Order of two Bloch levels at k = (1/2, 0, 1) in a base-centred orthorhombic lattice with space group Amm2

A particle in the infinite continuum has H = −∇² + V, with

V = 0.3 C₁ + 0.3 C₂ + 0.3 C₃
C₁ = cos x
C₂ = cos y cos z
C₃ = cos x cos y sin z

The coordinates are the phases bᵢ·r of the conventional cell's reciprocal basis, so ∇² = ∂x² + 1.5∂y² + 0.5∂z², with energies in units of ħ²b₁²/2m. Reciprocal vectors G = (h, j, l) have integer entries with j + l even, and |G|² = h² + 1.5j² + 0.5l².

At Bloch vector k = (1/2, 0, 1), sector A is even under (x, y, z) → (−x, y, z), and odd under (x, −y, z). Sector B is even under (−x, −y, z), and odd under (−x, y, z). Bound their lowest levels, E_A and E_B, and Δ = E_B − E_A.

Bounds are rounded outwards (lower ones down, upper ones up). Percentages, and bounds on Δ for this V, come from the printed numbers.

Term by term V ≥ −(0.3×1 + 0.3×1 + 0.3×1) = −0.9, and subdividing the cell proves V ≥ v = −0.725.

Sector A has symmetrized waves of kinetic energy 1.75, 3.75, 3.75, …, of which eight are needed.

function | kinetic energy t | mean square
f₁ = cos(x/2) sin y | 1.75 | 1/4
f₂ = cos(3x/2) sin y | 3.75 | 1/4
f₃ = cos(x/2) sin 2y sin z | 6.75 | 1/8
f₄ = cos(x/2) sin 2y cos z | 6.75 | 1/8
f₅ = cos(5x/2) sin y | 7.75 | 1/4
f₆ = cos(3x/2) sin 2y sin z | 8.75 | 1/8
f₇ = cos(3x/2) sin 2y cos z | 8.75 | 1/8
f₈ = cos(5x/2) sin 2y sin z | 12.75 | 1/8

C₁f₁ = (1/2) f₁ + (1/2) f₂
C₂f₁ = (1/2) f₄
C₃f₁ = (1/4) f₃ + (1/4) f₆
Vf₁ = 0.15 f₁ + 0.15 f₂ + 0.075 f₃ + 0.15 f₄ + 0.075 f₆
C₁f₂ = (1/2) f₁ + (1/2) f₅
C₂f₂ = (1/2) f₇
C₃f₂ = (1/4) f₃ + (1/4) f₈
Vf₂ = 0.15 f₁ + 0.075 f₃ + 0.15 f₅ + 0.15 f₇ + 0.075 f₈

So f₁ has energy θ = 1.75 + 0.15 = 1.9, and squared couplings (after normalization) w₂ = 0.15² = 0.0225, w₃ = 0.075²/2 = 0.0028125, w₄ = 0.15²/2 = 0.01125 and w₆ = 0.075²/2 = 0.0028125. Orthogonal to f₁ and f₂, H ≥ t + v ≥ 3.75 − 0.725 = 3.025. So E = 1.8841 is a lower bound if the Schur complement of H − E on f₁ and f₂ is nonnegative. Each other function lowers that by at most the product of its couplings over t + v − E, which leaves 1/4 × [[a, b], [b, c]], with
a = 0.0159 − 0.0140625/4.1409 − 0.0028125/6.1409 ≥ 0.01204
c = 1.8659 − 0.0028125/4.1409 − 0.0225/5.1409 − 0.01125/6.1409 − 0.0028125/10.1409 ≥ 1.85873
|b| = |0.15 − 0.0028125/4.1409| ≤ 0.14933
As a > 0 and ac ≥ b², E_A ≥ 1.8841. From above, f₁ + u f₂ has energy (1.9 + 0.3 u + 3.75 u²)/(1 + u²), and u = −0.081 gives E_A ≤ 1.8880.

Sector B starts at t = 1.75, 3.75, 3.75, …, of which eight are needed.

function | t | mean square
g₁ = sin(x/2) sin y | 1.75 | 1/4
g₂ = sin(3x/2) sin y | 3.75 | 1/4
g₃ = sin(x/2) sin 2y cos z | 6.75 | 1/8
g₄ = sin(x/2) sin 2y sin z | 6.75 | 1/8
g₅ = sin(5x/2) sin y | 7.75 | 1/4
g₆ = sin(3x/2) sin 2y cos z | 8.75 | 1/8
g₇ = sin(3x/2) sin 2y sin z | 8.75 | 1/8
g₈ = sin(5x/2) sin 2y sin z | 12.75 | 1/8

C₁g₁ = −(1/2) g₁ + (1/2) g₂
C₂g₁ = (1/2) g₃
C₃g₁ = −(1/4) g₄ + (1/4) g₇
Vg₁ = −0.15 g₁ + 0.15 g₂ + 0.15 g₃ − 0.075 g₄ + 0.075 g₇
C₁g₂ = (1/2) g₁ + (1/2) g₅
C₂g₂ = (1/2) g₆
C₃g₂ = (1/4) g₄ + (1/4) g₈
Vg₂ = 0.15 g₁ + 0.075 g₄ + 0.15 g₅ + 0.15 g₆ + 0.075 g₈

Here θ = 1.75 − 0.15 = 1.6, and w₂ = 0.15² = 0.0225, w₃ = 0.15²/2 = 0.01125, w₄ = 0.075²/2 = 0.0028125 and w₇ = 0.075²/2 = 0.0028125. Keeping g₁ and g₂, with E = 1.5858 below 3.75 − 0.725:
a = 0.0142 − 0.0140625/4.4392 − 0.0028125/6.4392 ≥ 0.01059
c = 2.1642 − 0.0028125/4.4392 − 0.0225/5.4392 − 0.01125/6.4392 − 0.0028125/10.4392 ≥ 2.15741
|b| = |0.15 + 0.0028125/4.4392| ≤ 0.15064
As a > 0 and ac ≥ b², E_B ≥ 1.5858. From above, g₁ + u g₂ has energy (1.6 + 0.3 u + 3.75 u²)/(1 + u²), and u = −0.069 gives E_B ≤ 1.5896.

So far −0.3022 ≤ Δ ≤ −0.2945, which already puts B lower. Now let P project on a sector's n functions of least kinetic energy, listed above or not. Ritz's upper bound ignores the rest. Schur's lower bound keeps the couplings to them, but lowers V to −0.725 among them. Aronszajn's lowers W = V + 0.725 ≥ 0 to WP(PWP)⁻¹PW, and also bounds the second level, which Temple's inequality needs.

sector | n | Ritz (upper) | Schur | Aronszajn | Temple | (upper − best lower)/splitting | time
A | 1 | 1.900 | 1.876 | 1.877 | 1.864 | 7.7% | 4 ms
A | 4 | 1.8880 | 1.8841 | 1.8841 | 1.8790 | 1.3% | 4 ms
A | 9 | 1.88519 | 1.88473 | 1.88473 | 1.88368 | 0.15% | 4 ms
A | 23 | 1.8847809 | 1.8847795 | 1.8847795 | 1.8847726 | 0.00047% | 4 ms
B | 1 | 1.600 | 1.580 | 1.581 | 1.572 | 6.4% | 4 ms
B | 4 | 1.5896 | 1.5858 | 1.5859 | 1.5808 | 1.2% | 4 ms
B | 9 | 1.58670 | 1.58620 | 1.58621 | 1.58512 | 0.16% | 5 ms
B | 23 | 1.5862583 | 1.5862568 | 1.5862568 | 1.5862495 | 0.00050% | 6 ms

Hence −0.2985241 ≤ Δ ≤ −0.2985212, and B is lower. Among all the levels at this k (uncertified), E_A is band 7 and E_B is band 5.

First-order perturbation theory gives Δ = −0.3. Second order gives 1.9 − 0.0225/2 − 0.0140625/5 − 0.0028125/7 ≈ 1.88554 for A, which is provably too high, by about 0.25% of |Δ|. For B it gives 1.6 − 0.0225/2 − 0.0140625/5 − 0.0028125/7 ≈ 1.58554, which is provably too low, by about 0.24% of |Δ|.

With λV in place of V, second order predicts Δ ≈ −0.3 λ.

λ | predicted | certified Δ
−1 | 0.300 | [0.298, 0.299]
0.25 | −0.0750 | [−0.0750, −0.0749]
0.5 | −0.150 | [−0.150, −0.149]
1 | −0.300 | [−0.299, −0.298]
2 | −0.600 | [−0.589, −0.588]
4 | −1.20 | [−1.12, −1.11]